Limits on short-range order in an alloy on the chain

The infinite chain has a site at every integer x, and R is the distance between two sites. A fraction θ of the sites hold solute atoms (n = 1), and the rest host atoms (n = 0). Each symmetry class of pairs has a mean P = ⟨nᵢnⱼ⟩ and a Warren–Cowley parameter α = (P − θ²)/(θ − θ²).

class | R² | example | pairs per site
1 | 1 | 0 to 1 | 1
3 | 9 | 0 to 3 | 1
5 | 25 | −4 to 1 | 1

Bound α₅ from both sides, over all arrangements with (θ, α₁, α₃) = (1/2, −0.8, −1), (2/5, 0.15, 0.75), (1/5, 0.2, −0.2), (1/3, 0.4, −0.5), (1/4, −0.3, 0.8), (1/2, 0.7, 0.5), (1/5, 0.4, 0.75), (1/3, −0.15, −0.5) or (1/2, −0.4, −0.25).

An inequality that holds in every state of a small cluster can be averaged over all the cluster's symmetry images. That makes it a linear constraint on the moments (θ, P₁, P₃, P₅) in any configuration, periodic or not. Below, a, b, c, … are the values on a cluster's sites, in order, and brackets give the classes of their pairs. Coexisting domains of periodic structures attain any weighted mean of their moments.

For (1/2, −0.8, −1), P = (1 + α)/4.
Trivially P₁ ≥ 0, so α₁ ≥ −1. Let I be solute atoms only where x ≡ 0 mod 2 (2-site cell), with moments (1/2, 0, 0, 0). Pure I attains it.
On the pair a at 0, b at 1 [in class 1], L₁ = ⟨b(1−a)⟩ = θ − P₁ ≥ 0.
P₁ = θ − L₁ ≤ 1/2, so α₁ ≤ 1. Let II be the pure host, with moments (0, 0, 0, 0). Let III be the pure solute, with moments (1, 1, 1, 1). The mixture (1/2) II + (1/2) III attains it.

Now fix α₁ = −0.8, so that P₁ = 1/20.
Trivially P₃ ≥ 0, so α₃ ≥ −1. Let IV be solute atoms only where x ≡ 0, 1, 2 mod 6 (6-site cell), with moments (1/2, 1/3, 0, 1/3). The mixture (17/20) I + (3/20) IV attains it.
On the straight row a at 2, b at −1, c at 0, d at 1 [bc, cd, da in class 1; ab in 3], one of a = b, b ≠ c, c ≠ d, d ≠ a must fail. Their failure rates obey (2θ − 2P₃) + 3(1 − 2θ + 2P₁) ≥ 1, or L₂ = 1 − 2θ + 3P₁ − P₃ ≥ 0.
P₃ = 1 − 2θ + 3P₁ − L₂ ≤ 3/20, so α₃ ≤ −2/5. Let V be solute atoms only where x ≡ 0 mod 3 (3-site cell), with moments (1/3, 0, 1/3, 0). Let VI be host atoms only where x ≡ 0 mod 3 (3-site cell), with moments (2/3, 1/3, 2/3, 1/3). The mixture (3/20) V + (7/10) I + (3/20) VI attains it.

Now fix α₃ = −1, so that P₁ = 1/20 and P₃ = 0.
On the straight row a at 1, b at 0, c at 3, d at −2 [ab in 1; bc, da in 3; cd in 5], one of a = b, b ≠ c, c ≠ d, d ≠ a must fail. Their failure rates obey (2θ − 2P₁) + 2(1 − 2θ + 2P₃) + (1 − 2θ + 2P₅) ≥ 1, or L₃ = 1 − 2θ − P₁ + 2P₃ + P₅ ≥ 0.
P₅ = 2θ + P₁ + L₃ − 1 − 2P₃ ≥ 1/20, so α₅ ≥ −4/5. The mixture (17/20) I + (3/20) IV attains it.
On the straight row a at 2, b at −3, c at 0, d at 3 [da in 1; bc, cd in 3; ab in 5], one of a = b, b ≠ c, c ≠ d, d ≠ a must fail. Their failure rates obey (2θ − 2P₅) + 2(1 − 2θ + 2P₃) + (1 − 2θ + 2P₁) ≥ 1, or L₄ = 1 − 2θ + P₁ + 2P₃ − P₅ ≥ 0.
P₅ = 1 − 2θ + P₁ + 2P₃ − L₄ ≤ 1/20, so α₅ ≤ −4/5. The mixture (17/20) I + (3/20) IV attains it. That forces α₅ = −4/5.

For (2/5, 0.15, 0.75), P = (4 + 6α)/25, so P₁ = 49/250 and P₃ = 17/50.
On the straight row a at 2, b at 3, c at 0, d at −3 [ab in 1; bc, cd in 3; da in 5], one of a = b, b = c, c = d, d ≠ a must fail. Their failure rates obey (2θ − 2P₁) + 2(2θ − 2P₃) + (1 − 2θ + 2P₅) ≥ 1, or L₅ = 2θ − P₁ − 2P₃ + P₅ ≥ 0.
P₅ = P₁ + 2P₃ + L₅ − 2θ ≥ 19/250, so α₅ ≥ −7/20. Let VII be solute atoms only where x ≡ 0, 1, 3, 4, 7 mod 10 (10-site cell), with moments (1/2, 1/5, 2/5, 0). The mixture (63/250) II + (9/125) V + (3/5) VII + (19/250) III attains it.
On the straight row a at 1, b at −2, c at 3, d at 0 [da in 1; ab, cd in 3; bc in 5], one of a = b, b = c, c = d, d ≠ a must fail. Their failure rates obey 2(2θ − 2P₃) + (2θ − 2P₅) + (1 − 2θ + 2P₁) ≥ 1, or L₆ = 2θ + P₁ − 2P₃ − P₅ ≥ 0.
P₅ = 2θ + P₁ − 2P₃ − L₆ ≤ 79/250, so α₅ ≤ 13/20. Let VIII be host atoms only where x ≡ 0, 2 mod 5 (5-site cell), with moments (3/5, 1/5, 2/5, 3/5). The mixture (39/125) II + (63/250) V + (3/10) VIII + (17/125) III attains it. These bounds on α₅ span 60% of a lone pair's range, −2/3 to 1.

For (1/5, 0.2, −0.2), P = (1 + 4α)/25, so P₁ = 9/125 and P₃ = 1/125.
Trivially P₅ ≥ 0, so α₅ ≥ −1/4. Let IX be solute atoms only where x ≡ 0, 1, 2 mod 8 (8-site cell), with moments (3/8, 1/4, 0, 0). Let X be solute atoms only where x ≡ 0, 1, 2, 3, 4 mod 10 (10-site cell), with moments (1/2, 2/5, 1/5, 0). The mixture (68/125) II + (28/125) IX + (24/125) I + (1/25) X attains it.
On the pair −4, 1 [in class 5], L₇ = ⟨a(1−b)⟩ = θ − P₅ ≥ 0.
P₅ = θ − L₇ ≤ 1/5, so α₅ ≤ 1. Let XI be solute atoms only where x ≡ 0 mod 5 (5-site cell), with moments (1/5, 0, 0, 1/5). Let XII be solute atoms only where x ≡ 0, 1 mod 5 (5-site cell), with moments (2/5, 1/5, 0, 2/5). The mixture (19/50) II + (13/50) XI + (17/50) XII + (1/50) VIII attains it. These bounds on α₅ span 100% of a lone pair's range, −1/4 to 1.

For (1/3, 0.4, −0.5), P = (1 + 2α)/9, so P₁ = 1/5 and P₃ = 0.
Trivially P₅ ≥ 0, so α₅ ≥ −1/2. The mixture (2/15) II + (4/5) IX + (1/15) I attains it.
On the straight row a at 0, b at 1, c at 2, d at −3 [ab, bc in 1; da in 3; cd in 5], one of a = b, b = c, c = d, d ≠ a must fail. Their failure rates obey 2(2θ − 2P₁) + (2θ − 2P₅) + (1 − 2θ + 2P₃) ≥ 1, or L₈ = 2θ − 2P₁ + P₃ − P₅ ≥ 0.
P₅ = 2θ − 2P₁ + P₃ − L₈ ≤ 4/15, so α₅ ≤ 7/10. The mixture (4/15) II + (1/3) XII + (2/5) IV attains it. These bounds on α₅ span 80% of a lone pair's range, −1/2 to 1.

For (1/4, −0.3, 0.8), P = (1 + 3α)/16, so P₁ = 1/160 and P₃ = 17/80.
Trivially P₅ ≥ 0, so α₅ ≥ −1/3. The mixture (93/320) II + (201/320) V + (21/320) I + (1/64) X attains it.
P₅ = 2θ + P₁ − 2P₃ − L₆ ≤ 13/160, so α₅ ≤ 1/10. Let XIII be solute atoms only where x ≡ 0, 2 mod 5 (5-site cell), with moments (2/5, 0, 1/5, 2/5). The mixture (49/160) II + (81/160) V + (5/32) XIII + (1/32) VIII attains it. These bounds on α₅ span 33% of a lone pair's range, −1/3 to 1.

For (1/2, 0.7, 0.5), P = (1 + α)/4, so P₁ = 17/40 and P₃ = 3/8.
On the straight row a at −2, b at −1, c at 0, d at 1, e at 2, f at 3, add these lines, whose means follow the arrows:
  2(c + d) + b + e → 6θ
  −(ab + bc + cd + de + ef) → −5P₁
  −be − 2(ad + cf) → −5P₃
  4af → 4P₅
  bd + ce − (ac + df) → 0, in a further class 2, with R² = 4
Over 2⁶ states the least sum is 0, so L₉ = 6θ − 5P₁ − 5P₃ + 4P₅ ≥ 0.
P₅ = (5P₁ + 5P₃ + L₉ − 6θ)/4 ≥ 1/4, so α₅ ≥ 0. The mixture (1/4) II + (1/8) VII + (3/8) X + (1/4) III attains it.
P₅ = θ − L₇ ≤ 1/2, so α₅ ≤ 1. The mixture (37/120) II + (7/24) XII + (1/24) VIII + (43/120) III attains it. These bounds on α₅ span 50% of a lone pair's range, −1 to 1.

For (1/5, 0.4, 0.75), P = (1 + 4α)/25, so P₁ = 13/125 and P₃ = 4/25.
P₅ = (5P₁ + 5P₃ + L₉ − 6θ)/4 ≥ 3/100, so α₅ ≥ −1/16. The mixture (63/100) II + (31/100) VII + (3/100) X + (3/100) III attains it.
P₅ = 2θ + P₁ − 2P₃ − L₆ ≤ 23/125, so α₅ ≤ 9/10. The mixture (86/125) II + (6/125) V + (1/5) VIII + (8/125) III attains it. These bounds on α₅ span 77% of a lone pair's range, −1/4 to 1.

For (1/3, −0.15, −0.5), P = (1 + 2α)/9, so P₁ = 7/90 and P₃ = 0.
Trivially P₅ ≥ 0, so α₅ ≥ −1/2. The mixture (23/90) II + (14/45) IX + (13/30) I attains it.
On the sites of L₉, add:
  a + f − (b + c + d + e) → −2θ
  ab + bc + cd + de + ef → 5P₁
  2(ad + cf) + be → 5P₃
  −3af → −3P₅
  bd + ce − (ac + df) → 0, in class 2
Over 2⁶ states the least sum is −1, so L₁₀ = 1 − 2θ + 5P₁ + 5P₃ − 3P₅ ≥ 0.
P₅ = (1 − 2θ + 5P₁ + 5P₃ − L₁₀)/3 ≤ 13/54, so α₅ ≤ 7/12. The mixture (23/54) XI + (7/18) XII + (5/27) I attains it. These bounds on α₅ span 72% of a lone pair's range, −1/2 to 1.

For (1/2, −0.4, −0.25), P = (1 + α)/4, so P₁ = 3/20 and P₃ = 3/16.
Trivially P₅ ≥ 0, so α₅ ≥ −1. The mixture (7/16) I + (3/8) VII + (3/16) X attains it.
On the sites of L₉, add:
  a + f − 2(b + c + d + e) → −6θ
  ab + bc + cd + de + ef → 5P₁
  2(ad + cf) + be → 5P₃
  −4af → −4P₅
  bd + ce − (ac + df) → 0, in class 2
Over 2⁶ states the least sum is −3, so L₁₁ = 3 − 6θ + 5P₁ + 5P₃ − 4P₅ ≥ 0.
P₅ = (3 − 6θ + 5P₁ + 5P₃ − L₁₁)/4 ≤ 27/64, so α₅ ≤ 11/16. The mixture (3/32) XIII + (21/64) XII + (5/32) I + (27/64) VIII attains it. These bounds on α₅ span 84% of a lone pair's range, −1 to 1.

The searches whose results were kept took 0.1 s, with candidate clusters and inequalities already listed.